Quantum free energy of scalar vibrations on the stacked Lieb lattice at T = 1/2

The infinite stacked Lieb lattice has sites A, B and C in each cell (r₁,r₂,r₃). The bonds are A–A(0,0,1), A–B, A–B(−1,0,0), A–C, A–C(0,−1,0), B–B(0,0,1), C–C(0,0,1) and their translates, where a bare letter means cell 0. Each site has one displacement u, with mass 1. Bonds have energy ½κ(u − u′)², with κ = 1 on every bond. With ħ and Boltzmann's constant 1, bound W, the excess of the quantum over the classical free energy per mode.

Bounds are rounded outwards (lower ones down, upper ones up), and the gaps between them come from the printed numbers.

W is the mean of g = T ln(sinh y/y), y = √x, over the eigenvalues x = ω² of D, the matrix of force constants. As a sum of T ln(1 + x/ν²) over Matsubara frequencies ν, g(x) has derivatives of alternating sign. The absolute entries of D map the site weights (2, 1, 1) to (20, 10, 10), at most 10 times as much, so x ≤ 10.

Summing the squares in a row of Dᵏ gives the diagonal of D²ᵏ.
At A, D²: 6² + 6×1² = 42; D⁴: 42² + 2×12² + 4×10² + 8×2² + 6×1² = 2490; D⁶: 316² + 2×123² + 4×87² + 8×30² + 2×18² + 4×16² + 16×3² + 14×1² = 169420; D⁸: 2490² + 2×1192² + 4×740² + 8×336² + 2×244² + 4×192² + 8×64² + 8×60² + 2×24² + 12×20² + 8×6² + 32×4² + 4×2² + 6×1² = 12470266.
At B and C, D²: 4² + 4×1² = 20; D⁴: 20² + 2×10² + 2×8² + 4×2² + 8×1² = 752; D⁶: 116² + 2×87² + 2×57² + 4×30² + 6×14² + 2×12² + 16×3² + 8×1² = 40308; D⁸: 752² + 2×740² + 2×416² + 4×336² + 6×150² + 2×112² + 4×60² + 12×56² + 6×20² + 2×16² + 12×6² + 16×4² + 2×2² + 16×1² = 2674144.

For k = 0, 1, …, the moments mₖ = ⟨xᵏ⟩ begin 1, 14/3, 82/3, 548/3, 3994/3, 10308, 250036/3, 695464. The means of (10 − x)xᵏ begin 16/3, 58/3, 272/3, 1486/3, 9016/3, 59204/3.

A Gauss, Radau or Lobatto rule replaces the spectrum by a few weighted nodes with the same moments up to order K, fixing none, one or both ends of x's range as nodes. The others are the roots of a polynomial that is orthogonal under the weight which vanishes at those ends. The rule integrates a Hermite interpolant of g, whose remainder has one sign, so rules with a node at 0 give lower bounds and the others upper bounds.
K = 1: Lobatto gives (8/15) g(0) + (7/15) g(10), so W ≥ 0.307.
   Gauss gives g(14/3), so W ≤ 0.342.
K = 2: Radau gives (25/123) g(0) + (98/123) g(41/7), so W ≥ 0.3327.
   Radau gives (128/153) g(29/8) + (25/153) g(10) ≈ 0.22773 + 0.10752, so W ≤ 0.3353.
K = 3: Lobatto gives (247/2040) g(0) + 0.77632 g(136/29) + (79/770) g(10) ≈ 0 + 0.26647 + 0.06751, so W ≥ 0.33398.
   Gauss, from the roots of 25x² − 248x + 474, gives 0.561749 g(2.58479) + 0.438251 g(7.33521) ≈ 0.112011 + 0.222285, so W ≤ 0.33430.
K = 4: Radau, from the roots of 79x² − 915x + 2267, gives (469/6801) g(0) + 0.6302996 g(3.590891) + 0.30073994 g(7.991387) ≈ 0 + 0.1701055 + 0.1640633, so W ≥ 0.334168.
   Radau, from the roots of 247x² − 2000x + 3051, gives 0.405563 g(2.03891) + 0.533929 g(6.05826) + (469/7751) g(10) ≈ 0.064752 + 0.229640 + 0.039816, so W ≤ 0.334208.
K = 5: Lobatto, from the roots of 3051x² − 29684x + 61039, gives 0.04632 g(0) + 0.5071278 g(2.951929) + 0.402102 g(6.77734) + 0.044448 g(10) ≈ 0 + 0.1143640 + 0.1905758 + 0.0292478, so W ≥ 0.334187.
   Gauss, from the roots of 1407x³ − 21170x² + 88723x − 92406, gives 0.273717573 g(1.56535113) + 0.53937107 g(4.875676) + 0.18691136 g(8.60517) ≈ 0.0340082 + 0.1916555 + 0.1085294, so W ≤ 0.334194.

Gaps are relative to the last row's midpoint, W ≈ 0.334.
K | W ≥ | W ≤ | gap/W
6 | 0.33419087 | 0.33419160 | 0.00022%
7 | 0.33419116 | 0.33419128 | 3.6×10⁻⁵%
These rules and 16 exact moments took 0.07 s. The Wigner–Kirkwood series begins 7/18 − 41/540 + 274/8505 − 1997/113400 ≈ 0.3276. At K = 6, knowing only x ≤ 20 gives W ≤ 0.33419213, and having no ceiling W ≤ 0.33419306, which multiply the gap by 1.7 and 3.0.

The derivatives of √x and ln x alternate too, so the K = 7 rules put the zero-point energy per mode at 1.0358 ≤ ⟨ω⟩/2 ≤ 1.0400. For the classical free energy T⟨ln(ω/T)⟩ they give only the upper bound 0.6895, since the lower rule has a node at ω = 0.